Three proposed lower bounds for Th⁵³⁺

In atomic units and in the continuum, 37 electrons around a fixed charge 90 have H = Σ (pᵢ²/2 − 90/rᵢ) + Σ 1/rᵢⱼ, with 666 pairs. E is the lowest energy.
Test these claims.
(a) Bazley's projection gives a pair a repulsion of at least 288/7, from ⟨r₁₂⟩ = 7/288. With 666 pairs added to the bare shells, E ≥ −4050·(2 + 8/4 + 18/9 + 9/16) + 666·288/7.
(b) The shells hold 2, 8, 18, 9. Drop the repulsion within each shell, and let the lower shells screen the nucleus: E ≥ −2·90²/2 − 8·88²/8 − 18·80²/18 − 9·62²/32.
(c) The shells hold 2, 8, 18, 9. Each electron is screened by those in lower shells and by half of the others in its own, so E ≥ −2·89.5²/2 − 8·84.5²/8 − 18·71.5²/18 − 9·58²/32.

Final and intermediate bounds are rounded outwards (lower ones down, upper ones up) unless marked otherwise. The gap comes from the printed bounds.

1. A trial state. For this bound, take the filling 1s² 2p⁶ 2s² 3d¹⁰ 3s² 3p⁶ 4f⁹, which needn't be the atom's own. Average over determinants and drop exchange. By Newton's theorem each pair repels by at most ⟨1/r⟩ of its later member, so each subshell sees a point charge Z* and can be hydrogenic. Within a nodeless one there is a further factor 1 − C(4n, 2n)/16ⁿ, at most 5/8 for 1s, 0.73 for 2p, 0.78 for 3d and 0.81 for 4f. Some combination of hydrogenic 2p and 3p is orthogonal to the 2p already chosen, and serves as 3p with energy at most −Z*²/18; likewise for 2s and 3s.
1s²: Z* = 90 − 5/16 = 89.6875, energy −2·89.6875²/2 ≤ −8043
2p⁶: Z* = 90 − 2 − 2.5·0.73 = 86.175, energy −6·86.175²/8 ≤ −5569
2s²: Z* = 90 − 8 − 0.5 = 81.5, energy −2·81.5²/8 ≤ −1660
3d¹⁰: Z* = 90 − 10 − 4.5·0.78 = 76.49, energy −10·76.49²/18 ≤ −3250
3s²: Z* = 90 − 20 − 0.5 = 69.5, energy −2·69.5²/18 ≤ −536
3p⁶: Z* = 90 − 22 − 2.5 = 65.5, energy −6·65.5²/18 ≤ −1430
4f⁹: Z* = 90 − 28 − 4·0.81 = 58.76, energy −9·58.76²/32 ≤ −971
The sum gives E ≤ −21459.

2. A bound that holds. Without repulsion the levels −4050/n² fill as 2, 8, 18, 9, so E ≥ −4050·(2 + 8/4 + 18/9 + 9/16) = −212625/8 ≥ −26579.

3. The claims.
(a) comes to 823 (rounded down), and is false: the trial state lies at least 22282 below it. The projection only counts pairs with both electrons in 1s, and at most one of the 666 is there.
(b) comes to about −23325, which the bounds here don't decide. The argument fails. A point charge at the nucleus can repel more than the electron that it stands for: 1/r₁₂ ≥ 1/r₂ fails whenever electron 1 is on the far side.
(c) comes to −21209 (rounded down), and is false: the trial state lies at least 250 below it. Newton's theorem makes that the most screening, not the least, so the number is an upper bound.

Result: −26579 ≤ E ≤ −21459. The gap is 23.9% of the trial state's total binding, 21459.